Moment hierarchy for the spin-1 Heisenberg model on the triangle-decorated dice lattice, J = (1, 0.8, 0.8)

Spins 1 sit on the infinite dice lattice with an extra site joined to both ends of every bond. Its 2D cell has nine sites (A, B1, B2, C1 to C6), and B1(1,0) is B1 shifted by (1,0) cells. Each cell's 18 bonds form three symmetry classes:
class 1, J₁ = 1: A–B1, A–B1(1,0), A–B1(0,1), A–B2, A–B2(−1,0), A–B2(0,−1) (original bonds, making a connected net)
class 2, J₂ = 0.8: B1–C1, B1–C3(0,−1), B1–C4, B2–C2, B2–C5, B2–C6(0,1) (making three-arm stars)
class 3, J₃ = 0.8: A–C1(1,0), A–C2, A–C3, A–C4, A–C5(−1,0), A–C6 (making six-arm stars)
H = Σ J Sᵢ·Sⱼ counts each bond once, with ħ = 1. Bound the ground-state energy per site, e.

Bounds and proved ranges are rounded outwards (lower ends down, upper ends up), and a tiny safety margin can shift even round values. Gaps and percentages come from the printed numbers.

Let c₁, c₂, c₃ be the means of ⟨S·S⟩ over each class. Then e = (2/3)c₁ + (8/15)c₂ + (8/15)c₃. Squares give a first bound. Their four-spin terms cancel by S×S = iS, and an unbonded pair is given its extreme S·S.
Let S be A's spin, and L₁ the sum over B1, B1(1,0), B1(0,1), B2, B2(−1,0), B2(0,−1) and L₃ the sum over C1(1,0), C2, C3, C4, C5(−1,0), C6. For U = −12S − L₁ − L₃ + iS×(L₁ + L₃) and V = 12 + S·(L₁ + L₃),
  0 ≤ U†·U + V² = 432 + 69S·L₁ + 69S·L₃ + 3L₁² + 6L₁·L₃ + 3L₃².
On average S·L₁ = 6c₁, S·L₃ = 6c₃, L₁² ≤ 42, L₁·L₃ ≤ 30 + 6c₂ and L₃² ≤ 42, so 414c₁ + 36c₂ + 414c₃ ≥ −864.
Let S be B1's spin, and L₁ the sum over A, A(−1,0), A(0,−1) and L₂ the sum over C1, C3(0,−1), C4. For U = −6S − L₁ − L₂ + iS×(L₁ + L₂) and V = 6 + S·(L₁ + L₂),
  0 ≤ U†·U + V² = 108 + 33S·L₁ + 33S·L₂ + 3L₁² + 6L₁·L₂ + 3L₂².
On average S·L₁ = 3c₁, S·L₂ = 3c₂, L₁² ≤ 12, L₁·L₂ ≤ 6 + 3c₃ and L₂² ≤ 12, so 99c₁ + 99c₂ + 18c₃ ≥ −216.
Let S be C1's spin, and L₂ the spin of B1 and L₃ the spin of A(−1,0). For U = −2S − L₂ − L₃ + iS×(L₂ + L₃) and V = 2 + S·(L₂ + L₃),
  0 ≤ U†·U + V² = 12 + 9S·L₂ + 9S·L₃ + 3L₂² + 6L₂·L₃ + 3L₃².
On average S·L₂ = c₂, S·L₃ = c₃, L₂² = 2, L₂·L₃ = c₁ and L₃² = 2, so 6c₁ + 9c₂ + 9c₃ ≥ −24.
Multiplying by 5719/10000000, 0.002669 and 0.02761 and adding gives e ≥ −1.73327 + R, with the remainder R = 0.00001 c₁ + 0.00003 c₂ + 0.00004 c₃ (rounded away from zero). Since c₁ ≥ −2, c₂ ≥ −2 and c₃ ≥ −2, R ≥ −0.00016. So e ≥ −1.7335.

Any state bounds e from above. These repeat a unit along the given cell vectors, perhaps with commuting or disjoint gates on top, so that interval arithmetic can evaluate them on the infinite lattice.
optimized unit | repeated by | e ≤
nine unentangled spins | (1,0) (0,1) | −0.88 + 10⁻⁶
nine spins with 18 commuting gates exp(−iθSᶻSᶻ), one a bond, in local axes | (1,0) (0,1) | −1.0184
one 9-site cluster | (1,0) (0,1) | −1.0022
two 10-site and seven 1-site clusters joined by six 3-site gates | (1,0) (1,−3) | −1.0382

The matrix ⟨P†Q⟩ over any list of operators is positive semidefinite in every state. A ground state averaged over symmetries keeps its energy, so entries can be equated under translations and 12 point operations, and many vanish or coincide by spin symmetries and time reversal. Optimizing over the remaining entries, or moments, is a semidefinite program, whose dual certificate is verified in interval arithmetic. Lists are centred on A, B1 and C1, with 1 included, and reach is the sum of an operator's sites' distances from the centre, in bonds. For example, with A, B1, C2 as sites 0 to 2, the matrix's real part, summed over components, includes
P \ Q | S₀ | S₁ | S₂ | iS₀×S₁ | iS₀×S₂
S₀ | 2 | c₁ | c₃ | −c₁ | −c₃
S₁ | c₁ | 2 | ⟨S₁·S₂⟩ | c₁ | 0
S₂ | c₃ | ⟨S₁·S₂⟩ | 2 | 0 | c₃
iS₀×S₁ | −c₁ | c₁ | 0 | 4 − c₁ − ⟨(S₀·S₁)²⟩ | 2⟨S₁·S₂⟩ − Re⟨(S₀·S₁)(S₀·S₂)⟩
iS₀×S₂ | −c₃ | 0 | c₃ | 2⟨S₁·S₂⟩ − Re⟨(S₀·S₁)(S₀·S₂)⟩ | 4 − c₃ − ⟨(S₀·S₂)²⟩

rung | operators added (how many at each centre) | moments | e ≥ | relative gap to −1.0382 | uncertified c₁, c₂, c₃ | seconds
1 | Sᵢ to reach 1 (13+7+3) | 15 | −1.7601 | 70% | −1.36, −0.80, −0.80 | <0.1
2 | Sᵢ to reach 3 (73+64+46) | 116 | −1.7601 | 70% | −1.36, −0.80, −0.80 | 0.1
3 | Sᵢ·Sⱼ on bonds to reach 4 (54+54+26) | 263 | −1.7601 | 70% | −1.36, −0.80, −0.80 | 0.2
4 | Sᵢ×Sⱼ on bonds to reach 2 (18+9+3) | 287 | −1.2369 | 19% | −0.62, −0.84, −0.71 | 0.3
5 | rank-2 SᵢSⱼ on bonds to reach 2 (18+9+3) | 287 | −1.2369 | 19% | −0.62, −0.84, −0.71 | 0.3
6 | products of spins two steps apart to reach 2 (234+117+42) | 1394 | −1.1754 | 13% | −0.62, −0.86, −0.57 | 3
7 | three-spin products to reach 2 (264+60+4) | 2698 | −1.1634 | 12% | −0.65, −0.85, −0.52 | 14
Rank 2 is the symmetric traceless part of the tensor product, and pairs two steps apart get all three products. Three-spin products live on connected triples, as Sᵢ(Sⱼ·Sₖ) and Sᵢ·(Sⱼ×Sₖ). The levels of a six-arm star require 6c₁ ≥ −7, but rungs 1, 2 and 3 have −8.16, −8.16 and −8.16. Rung 4 has −3.72.

Starting from rung 6's −1.1754, each group of operators is either dropped or extended by one shell, and the extensions' gains were used to choose rung 7:
operators | e ≥ if dropped | next reach (how many) | moments | e ≥ if extended
Sᵢ | −1.5709 | 4 (115+121+89) | 1478 | −1.1714
Sᵢ·Sⱼ on bonds | −1.3750 | 5 (102+96+62) | 1892 | −1.1754
Sᵢ×Sⱼ on bonds | −1.4082 | 3 (42+39+17) | 1871 | −1.1751
rank-2 SᵢSⱼ on bonds | −1.1754 | 3 (42+39+17) | 1871 | −1.1754
products of spins two steps apart | −1.2369 | 3 (342+225+84) | 2622 | −1.1751
three-spin products | absent | 2 (264+60+4) | 2698 | −1.1634
Dropping Sᵢ costs most, 0.3955 or 288% of that rung's gap. Of the extensions that were run, that of three-spin products gains most, 0.012 or 8.7% of that rung's gap.

Rung 7 raises the −1.7335 worked out above to −1.1634, with a separate certificate that isn't printed. So −1.1634 ≤ e ≤ −1.0382, which is 0.1582 to 0.2834 below the unentangled state's −0.88. Minimizing and maximizing a mean under rung 6 and e ≤ −1.0382 bounds it too.
symmetry-averaged mean | rung 7, uncertified | best trial state | proved range
c₁ | −0.647 | −0.473 | −1.066 to 0.202
c₂ | −0.850 | −0.786 | −1.256 to 0.022
c₃ | −0.522 | −0.570 | −1.027 to 0.319
S·S on A–C1 (2 steps) | 0.392 | not run | −0.857 to 0.836
S·S on A–A(1,0) (2 steps) | 0.316 | not run | ≥ −0.681
S·S on A–C3(1,0) (3 steps) | −0.295 | not run | ≥ −1.280
S·S on A–B1(1,1) (3 steps) | −0.043 | not run | not run
S·S on A–C1(−1,1) (4 steps) | 0.049 | not run | not run

At other values of J₃, rung 6 and a state with commuting gates, its repeating unit and angles chosen afresh for each row, give these bounds, beside the rung's uncertified means:
J₃ | e ≥ | e ≤ | relative gap | c₁ | c₂ | c₃ | S·S on A–C1
0.2 | −1.2329 | −1.2079 | 2.1% | −1.08 | −1.18 | 0.91 | 0.92
0.4 | −1.1250 | −1.0818 | 4.0% | −1.02 | −1.08 | 0.48 | 0.75
0.6 | −1.1187 | −0.9927 | 13% | −0.80 | −0.91 | −0.26 | 0.49
1 | −1.2642 | −1.0959 | 15% | −0.47 | −0.84 | −0.75 | 0.35
1.2 | −1.3716 | −1.1987 | 14% | −0.36 | −0.84 | −0.85 | 0.25
1.6 | −1.6128 | −1.4412 | 12% | −0.24 | −0.84 | −0.94 | 0.16